Cluster expansion of a lattice gas on the centred rectangular lattice: how to share the energy among clusters

The infinite centred rectangular lattice consists of the integer points (x, y) with x + y even, with metric R² = x² + 2y². Each site has an occupation n = 0 or 1, and H = Σ V nᵢnⱼ + Σ W nᵢnⱼnₖ − Σ μ nᵢ, counting each pair once, with couplings labelled by symmetry class. W₁ acts on every image of the triangle (0,0), (2,0), (1,1) (2 per site). W₂ acts on every image of the triangle (0,0), (1,1), (0,2) (2 per site).

class | R² | example | pairs per site
1 | 3 | (0,0) to (1,1) | 2

Bound the ground-state energy per site, E₀, for (V₁, W₁, W₂, μ) = (3, −1, 1, 12), (10, 2, 1, 46) and (8, 3, 2, 47).

With spatial averages θ = ⟨n⟩, P = ⟨nᵢnⱼ⟩ and T = ⟨nᵢnⱼnₖ⟩, the energy per site is E = 2V₁P₁ + 2W₁T₁ + 2W₂T₂ − μθ. If a cluster's energy ε averages to E over its symmetry images, then E₀ ≥ min ε. Equal shares divide each coefficient by the number of such terms in the cluster. Optimized shares, from a linear program, move weight between terms that are congruent under the lattice's symmetries. Consistent marginals also allow differences of congruent products that are not in H, which average to zero too. Every bound is checked exactly on all states. The clusters need not be nested, and a site's letter also stands for its value.

sites | cluster | terms in θ, P₁, T₁, T₂ | states up to symmetry
4 | a (1,−1), b (0,0), c (2,0), d (1,1) | 4, 4, 2, 2 | 9
5 | a (0,0), b (2,0), c (1,1), d (0,2), e (2,2) | 5, 4, 2, 2 | 14
7 | a (0,0), b (2,0), c (−1,1), d (1,1), e (3,1), f (0,2), g (2,2) | 7, 8, 6, 4 | 48
9 | a (1,−1), b (0,0), c (2,0), d (−1,1), e (1,1), f (3,1), g (0,2), k (2,2), l (1,3) | 9, 12, 8, 8 | 168
12 | a (0,−2), b (2,−2), c (−1,−1), d (1,−1), e (3,−1), f (0,0), g (2,0), k (−1,1), l (1,1), m (3,1), o (0,2), p (2,2) | 12, 16, 12, 12 | 1104

The 4-site cluster can be checked by hand. The table below lists its states up to symmetry, with their sums of the terms in θ, P₁, T₁, T₂, and their energies.
For (3, −1, 1, 12), equal shares for (θ, P₁, T₁, T₂) are (−3, 3/2, −1, 1), which gives ε₁ ≥ −7. Adding −(1/3)(a + d) + (1/3)(b + c), which averages to 0, gives ε₁′ ≥ −20/3.
For (10, 2, 1, 46), equal shares are (−23/2, 5, 2, 1), which gives ε₂ ≥ −47/2. Adding (1/6)(a + d) − (1/6)(b + c), which averages to 0, gives ε₂′ ≥ −70/3.
For (8, 3, 2, 47), equal shares are (−47/4, 4, 3, 2), which gives ε₃ ≥ −101/4. Adding (1/2)(a + d) − (1/2)(b + c), which averages to 0, gives ε₃′ ≥ −99/4.

abcd | sums of its terms | 2ε₁ | 6ε₁′ | 2ε₂ | 3ε₂′ | 4ε₃ | 4ε₃′
0000 | 0, 0, 0, 0 | 0 | 0 | 0 | 0 | 0 | 0
0001 | 1, 0, 0, 0 | −6 | −20 | −23 | −34 | −47 | −45
0010 | 1, 0, 0, 0 | −6 | −16 | −23 | −35 | −47 | −49
0011 | 2, 1, 0, 0 | −9 | −27 | −36 | −54 | −78 | −78
0110 | 2, 0, 0, 0 | −12 | −32 | −46 | −70 | −94 | −98
0111 | 3, 2, 1, 0 | −14 | −40 | −45 | −68 | −97 | −99
1001 | 2, 0, 0, 0 | −12 | −40 | −46 | −68 | −94 | −90
1011 | 3, 2, 0, 1 | −10 | −32 | −47 | −70 | −101 | −99
1111 | 4, 4, 2, 2 | −12 | −36 | −40 | −60 | −84 | −84

For (3, −1, 1, 12), take vacancies only where y ≡ 0 mod 3 (3-site cell). Its moments (θ, P₁, T₁, T₂) are (2/3, 1/3, 1/3, 0), so E₀ ≤ −20/3. The table gives a lowest state of each cluster under equal shares, and its lower bounds. Gaps, in brackets, are relative to the ordering energy (a uniformly random configuration’s energy minus this one’s), −9/2 + 20/3 = 13/6. Consistent marginals gain nothing over optimized shares on these clusters.

sites | lowest state | equal | optimized
4 | 0111 | −7 (15%) | −20/3
5 | 11011 | −48/5 (135%) | −20/3
7 | 1100011 | −48/7 (8.8%) | −20/3
9 | 100111111 | −41/6 (7.7%) | −20/3
12 | 111110011111 | −8 (62%) | −20/3

So E₀ = −20/3. On 4 sites equal shares pick 0111, which, averaged over the cluster's symmetries, gives ⟨b⟩ = 1 but ⟨a⟩ = 1/2, although these are congruent.

For (10, 2, 1, 46), take vacancies only where x ≡ 0 mod 3 (3-site cell). Its moments are (2/3, 1/3, 0, 1/3), so E₀ ≤ −70/3. Gaps, in brackets, are relative to the ordering energy, −69/4 + 70/3 = 73/12. Consistent marginals gain nothing over optimized shares on these clusters.

sites | lowest state | equal | optimized
4 | 1011 | −47/2 (2.7%) | −70/3
5 | 11011 | −184/5 (221%) | −24 (11%)
7 | 1110111 | −199/7 (84%) | −70/3
9 | 111101111 | −469/18 (45%) | −70/3
12 | 111011110111 | −82/3 (66%) | −70/3

So E₀ = −70/3.

For (8, 3, 2, 47), take vacancies only at (0,0), with periods (2,2), (2,−2) (4-site cell). Its moments are (3/4, 1/2, 1/4, 1/4), so E₀ ≤ −99/4. Gaps, in brackets, are relative to the ordering energy, −73/4 + 99/4 = 13/2. Consistent marginals gain nothing over optimized shares on these clusters.

sites | lowest state | equal | optimized
4 | 1011 | −101/4 (7.7%) | −99/4
5 | 11011 | −188/5 (198%) | −26 (19%)
7 | 1110111 | −212/7 (85%) | −99/4
9 | 111101111 | −515/18 (59%) | −99/4
12 | 111011110111 | −175/6 (68%) | −99/4

So E₀ = −99/4.

The linear programs for the two largest clusters took 0.08 s on 9 sites and 0.5 s on 12 sites.